Closed walks for free fermions on an infinite decorated chain of four sites per cell

Each site has one fermion mode, and the number of particles is free. H is the sum of h over all shifts of the site numbers by multiples of 4. Enclose the ground-state energy per cell, e₀, for
  (a) h = (−c₁†c₂ − c₁†c₅ + c₂†c₃ − 2c₂†c₄ − 2c₂†c₇ + h.c.)
  (b) h = (−c₁†c₂ − 2c₁†c₅ − 2c₂†c₃ − c₂†c₄ − 2c₂†c₇ + h.c.) + c₁†c₁ + c₂†c₂ − c₃†c₃ − c₄†c₄
  (c) h = (c₁†c₂ + c₁†c₅ − c₂†c₃ + c₂†c₄ − c₂†c₇ + h.c.)

Bounds, including intermediate ones, are rounded outwards (lower ones down, upper ones up). Percentages come from the rounded numbers as printed.

(a) Let T be the one-particle matrix, with traces per cell. Filling its negative levels gives e₀ = (tr T − S)/2, with S = tr |T|. S is bounded through the traces of powers of T, which are sums over closed walks. Here tr T = 0. Applied to each site's unit vector, T, T² and T³ give the nonzero amplitudes (with × marking repeats)
  site 1: {−1 ×3}, {−1, 1 ×4, 2 ×2, 3}, {−12, −5 ×2, −2 ×4, −1 ×4, 1 ×2, 2 ×2}
  site 2: {−2 ×2, −1, 1}, {−2 ×2, 1 ×2, 10}, {−22, −20, −12, −2, −1 ×4, 2 ×2, 4 ×3, 14}
  site 3: {−2, 1}, {−2 ×3, −1, 2, 4, 5}, {−22, −2 ×3, 1 ×2, 4, 14}
  site 4: {−2}, {−2, 2, 4 ×2}, {−20, −2 ×2, 4 ×2}
Their squared norms add up to tr T² = 3 + 10 + 5 + 4 = 22, tr T⁴ = 22 + 110 + 58 + 40 = 230 and tr T⁶ = 224 + 1288 + 710 + 440 = 2662. By Hölder's inequality, √((tr T²)³/tr T⁴) ≤ S ≤ √(n tr T²) for n sites. That is √(22³/230) ≤ S ≤ √(4·22), or 6.8040 ≤ S ≤ 9.3809.

By the rows' sums of absolute values, every level has a size x between 0 and 6. Sum over the levels a polynomial that is nonnegative there, and whose only odd power is x:
  (x − 2)²(6 − x)(x + 10) = −x⁴ + 72x² − 256x + 240, so S ≤ (−230 + 72·22 + 240·4)/256 = 1157/128 ≤ 9.0391
  (x² − 5x + 5)²(x² + 10x + 30) = x⁶ − 35x⁴ + 575x² − 1250x + 750, so S ≤ (2662 − 35·230 + 575·22 + 750·4)/1250 = 8.2096
  x(x − 3)²(6 − x)(2x² + 24x + 81) = −2x⁶ + 117x⁴ − 2349x² + 4374x, so S ≥ (2·2662 − 117·230 + 2349·22)/4374 ≥ 6.8797
Finally, e₀ = −S/2.

Hence −4.1048 ≤ e₀ ≤ −3.4398, a gap of 19% of the upper bound's depth below the spectrum's mean (at 0). A grid of wavevectors gives −3.718 (uncertified).

(b) Here tr T = 0. Applied to each site's unit vector, T, T² and T³ give the nonzero amplitudes
  site 1: {−2 ×2, −1, 1}, {−4 ×2, −2, 1, 2 ×4, 4 ×2, 10}, {−34 ×2, −21, −8 ×2, −4 ×4, −2 ×4, 1, 2 ×2, 12 ×2, 28}
  site 2: {−2 ×2, −1 ×2, 1}, {−2, 2 ×2, 4 ×2, 11}, {−30 ×2, −21, −11, −8 ×2, −4 ×4, 2 ×4, 13}
  site 3: {−2 ×2, −1}, {2 ×4, 4 ×2, 9}, {−30 ×2, −9, −8 ×2, −4 ×4, −2 ×4}
  site 4: {−1 ×2}, {1, 2 ×3}, {−11, −4 ×2, −2 ×5, 1}
So tr T² = 10 + 11 + 9 + 2 = 32, tr T⁴ = 185 + 165 + 129 + 13 = 492 and tr T⁶ = 4042 + 2739 + 2089 + 174 = 9044. By Hölder's inequality, √(32³/492) ≤ S ≤ √(4·32), or 8.1609 ≤ S ≤ 11.3138.

Now x ≤ 7:
  (2x − 5)²(7 − x)(x + 12) = −4x⁴ + 411x² − 1805x + 2100, so S ≤ (−4·492 + 411·32 + 2100·4)/1805 ≤ 10.8499
  (x² − 6x + 7)²(x² + 12x + 43) = x⁶ − 51x⁴ + 1191x² − 3024x + 2107, so S ≤ (9044 − 51·492 + 1191·32 + 2107·4)/3024 = 121/12 ≤ 10.0834
Finally, e₀ = −S/2.

Hence −5.0417 ≤ e₀ ≤ −4.0804, a gap of 24% of the upper bound's depth below the spectrum's mean (at 0). A grid of wavevectors gives −4.898.

(c) Here tr T = 0. Applied to each site's unit vector, T, T² and T³ give the nonzero amplitudes
  site 1: {1 ×3}, {−1 ×2, 1 ×5, 3}, {−1 ×4, 1 ×8, 5 ×2, 6}
  site 2: {−1 ×2, 1 ×2}, {1 ×4, 4}, {−5 ×2, −1 ×2, 1 ×8, 4, 6}
  site 3: {−1 ×2}, {−1 ×4, 1 ×2, 2}, {−5 ×2, −1 ×6}
  site 4: {1}, {−1 ×2, 1 ×2}, {1 ×4, 4}
So tr T² = 3 + 4 + 2 + 1 = 10, tr T⁴ = 16 + 20 + 10 + 4 = 50 and tr T⁶ = 98 + 112 + 56 + 20 = 286. By Hölder's inequality, √(10³/50) ≤ S ≤ √(4·10), or 4.4721 ≤ S ≤ 6.3246.

Now x ≤ 4:
  (2x − 3)²(4 − x)(x + 7) = −4x⁴ + 139x² − 363x + 252, so S ≤ (−4·50 + 139·10 + 252·4)/363 = 2198/363 ≤ 6.0551
  (2x² − 6x + 3)²(2x² + 12x + 21) = 8x⁶ − 108x⁴ + 594x² − 648x + 189, so S ≤ (8·286 − 108·50 + 594·10 + 189·4)/648 = 448/81 ≤ 5.5309
  x(x − 2)²(4 − x)(x² + 8x + 18) = −x⁶ + 26x⁴ − 232x² + 288x, so S ≥ (286 − 26·50 + 232·10)/288 = 653/144 ≥ 4.5347
Finally, e₀ = −S/2.

Hence −2.7655 ≤ e₀ ≤ −2.2673, a gap of 22% of the upper bound's depth below the spectrum's mean (at 0). A grid of wavevectors gives −2.491.